The transverse-field Ising model on a 6-site fragment of the triangular lattice, at Γ = 1

With Pauli matrices on 6 sites, H = C − Γ Σ Xᵢ and C = Σ J ZᵢZⱼ over 7 bonds:
J = −1 on 1–2, 2–3, 3–4, 3–5, 4–5, 4–6, 5–6
Bound the lowest energy E₀.

Bounds are rounded outwards (lower ones down, upper ones up), and the values g(b) are rounded down before they are summed. Errors come from the printed bounds.

C is least, −7, in 2 configurations, such as all up. So −7 − 6×1 = −13 ≤ E₀ ≤ −7. Give each site half of its bonds' energy, of size at most ½Σ|J|. Xᵢ anticommutes with that, so E₀ ≥ −√(1² + 0.5²) − 2×√(1² + 1²) − 3×√(1² + 1.5²) ≥ −9.355.

No off-diagonal element is positive, so E₀ ≥ min Hψ/ψ over configurations, for any ψ > 0 (Barta). Take ψ = r^(C/2) with r = 0.623. If flipping site i raises C by 2bᵢ, then Hψ/ψ = Σ g(bᵢ) with g(b) = −b/2 − 0.623ᵇ, which is at least −1.742 at b = 3, −1.389 at 2, −1.123 at 1, −1 at 0, −1.106 at −1, −1.577 at −2, −2.636 at −3. The worst configuration at each value of C:
C | configurations | down spins of the worst | Hψ/ψ
−7 | 2 | {} | 3g(3) + 2g(2) + g(1) ≥ −9.127
−5 | 4 | {1} | 3g(3) + g(2) + g(0) + g(−1) ≥ −8.721
−3 | 6 | {2} | 2g(3) + g(2) + g(1) + g(−1) + g(−2) ≥ −8.679
−1 | 16 | {3} | g(2) + 3g(1) + g(0) + g(−3) ≥ −8.394
1 | 22 | {1,3} | g(2) + 2g(1) + g(−1) + g(−2) + g(−3) ≥ −8.954
3 | 12 | {2,4} | g(1) + g(0) + 2g(−1) + g(−2) + g(−3) ≥ −8.548
5 | 2 | {2,4,5} | 3g(−1) + 2g(−2) + g(−3) ≥ −9.108
So Barta's bound is E₀ ≥ −9.127.

The eigenvector certifies −8.58724 ≤ E₀ ≤ −8.58723. It has mean X ≈ 0.55, and weight ≈ 0.57 on the 2 minima of C. Optimized Barta and Rayleigh bounds, with sizes counted after symmetry, and errors from that upper end relative to the 1.58723 that it gains below −7:
  log ψ ∝ C (1 parameter): −9.122 (34%) and −8.464 (7.8%)
  a weight per bond (5 parameters): −9.007 (26%) and −8.475 (7.1%)
  + ZᵢZⱼ at distance 2 (8 parameters): −8.779 (12%) and −8.560 (1.7%)
  + all ZᵢZⱼ (11 parameters): −8.701 (7.2%) and −8.572 (0.96%)
  + any function of each bᵢ (13 parameters): −8.643 (3.5%) and −8.5830 (0.27%)
Minimizing ⟨H⟩ subject only to ⟨O†O⟩ ≥ 0 needs no enumeration. It gives −8.780 (12%; 38 moments) with O spanned by 1 and single Paulis, −8.780 (12%; 62 moments) with bond ZZ too and −8.5914 (0.26%; 229 moments) with all bond strings.

The two simple lower bounds at other fields, each retuned:
Γ | anticommutation ≥ | r | Barta ≥ | E₀ ≤
0.25 | −7.19 | 0.36 | −7.20 | −7.09
3 | −19.43 | 0.8423 | −19.17 | −18.68
10 | −60.45 | 0.9505 | −60.35 | −60.18